Which solvable potential comes closest to the exponential-cosine screened Coulomb potential?

In the continuum in three dimensions, H = −½∇² + V(r) in atomic units, with V(r) = −e^(−0.1r) cos(0.1r)/r. With n radial nodes, bound the levels (n = 0, ℓ = 0), (n = 0, ℓ = 1) and (n = 1, ℓ = 0) by pointwise comparison with solvable potentials. Errors, in brackets, are relative to the binding energy.

Bounds are rounded outwards (lower ones down, upper ones up). Errors and the gap come from the printed numbers.

Let U be V plus the centrifugal term. If U − W ≥ c everywhere, min–max puts each level above c plus W's level, and U − W ≤ c puts it below. Each c is proved in interval arithmetic, for rounded parameters. Only some of the forms tried are listed. On each side the last is the best, leaving aside any that barely improves on a simpler one. Errors are measured from the middle of the node count's interval.

For n = 0, ℓ = 0, U = −e^(−0.1r) cos(0.1r)/r, and a validated node count gives −0.400885 < E < −0.400884.
- The Coulomb form, W = ½[s(s − 1)/r² − b/r], has the level ½[−b²/(2n + 2s)²]. With s = 1 and b = 2: W = −1/r and U − W ≥ 0, tightest at r = ∞. Adding ½[−(2/2)²] ≈ −0.5000 gives E ≥ −0.500 (25%).
- Kratzer, with s = 0.95 and b = 1.81: W = −0.02375/r² − 0.905/r and U − W ≥ 0, tightest at r ≈ 0.50 and ∞. Adding ½[−(1.81/1.9)²] ≈ −0.4538 gives E ≥ −0.454 (13%).
- The Eckart form, W = ½[s(s − 1)α²/sinh²(αr) − bα coth(αr)], has the level ½[−b²/(2n + 2s)² − α²(n + s)²] if b > 2α(n + s)². With α = 0.11, s = 1 and b = 2.01: W = −0.11055 coth(0.11r) and U − W ≥ 0.10857, tightest at r ≈ 1.2. Adding ½[−(2.01/2)² − 0.11²] ≈ −0.51106 gives E ≥ −0.4025 (0.40%).
- Coulomb, with s = 1 and b = 2: W = −1/r and U − W ≤ 0.1, tightest at r = 0. Adding ½[−(2/2)²] ≈ −0.500000 gives E ≤ −0.40000 (0.22%).
- Eckart, with α = 0.059, s = 1 and b = 2: W = −0.059 coth(0.059r) and U − W ≤ 0.101114, tightest at r ≈ 2.0. Adding ½[−(2/2)² − 0.059²] ≈ −0.501741 gives E ≤ −0.40062 (0.066%).
- From above, the search found no gain from moving s away from 1 in the Coulomb form.
The gap is 0.47%. This is how far the two best curves lie from U:
r | 0.28 | 0.67 | 1.3 | 2.4 | 3.8
probability inside r | 2% | 15% | 48% | 86% | 98%
Eckart, below | 0.01040 | 0.00146 | 0.00001 | 0.00150 | 0.00400
Eckart, above | 0.00081 | 0.00048 | 0.00013 | 0.00003 | 0.00069

For n = 0, ℓ = 1, U = −e^(−0.1r) cos(0.1r)/r + 1/r², and a validated node count gives −0.032469 < E < −0.032468.
- Eckart, with α = 0.13, s = 2 and b = 2.1: W = 0.0169/sinh²(0.13r) − 0.1365 coth(0.13r) and U − W ≥ 0.1365, tightest at r ≈ 3.7 and ∞. Adding ½[−(2.1/4)² − 0.26²] ≈ −0.17161 gives E ≥ −0.0352 (8.4%).
- Coulomb, with s = 2 and b = 1.93: W = 1/r² − 0.965/r and U − W ≤ 0.08692, tightest at r ≈ 4.2. Adding ½[−(1.93/4)²] ≈ −0.11640 gives E ≤ −0.0294 (9.5%).
- Eckart, with α = 0.1, s = 2.01 and b = 2.05: W = 0.0101505/sinh²(0.1r) − 0.1025 coth(0.1r) and U − W ≤ 0.118122, tightest at r ≈ 6.6. Adding ½[−(2.05/4.02)² − 0.201²] ≈ −0.150225 gives E ≤ −0.03210 (1.1%).

For n = 1, ℓ = 0, U = −e^(−0.1r) cos(0.1r)/r, and a validated node count gives −0.034942 < E < −0.034941.
- Eckart, with α = 0.12, s = 1 and b = 2.07: W = −0.1242 coth(0.12r) and U − W ≥ 0.12375, tightest at r ≈ 3.4 and 54. Adding ½[−(2.07/4)² − 0.24²] ≈ −0.16270 gives E ≥ −0.0390 (12%).
- Coulomb, with s = 1 and b = 1.93: W = −0.965/r and U − W ≤ 0.08692, tightest at r ≈ 4.2. Adding ½[−(1.93/4)²] ≈ −0.11640 gives E ≤ −0.0294 (16%).
- Eckart, with α = 0.093, s = 1 and b = 2: W = −0.093 coth(0.093r) and U − W ≤ 0.108232, tightest at r ≈ 7.0. Adding ½[−(2/4)² − 0.186²] ≈ −0.142298 gives E ≤ −0.03406 (2.5%).

By these comparisons, the step from (n = 1, ℓ = 0) up to (n = 0, ℓ = 1) is between −0.0012 and 0.0069, which leaves their order open.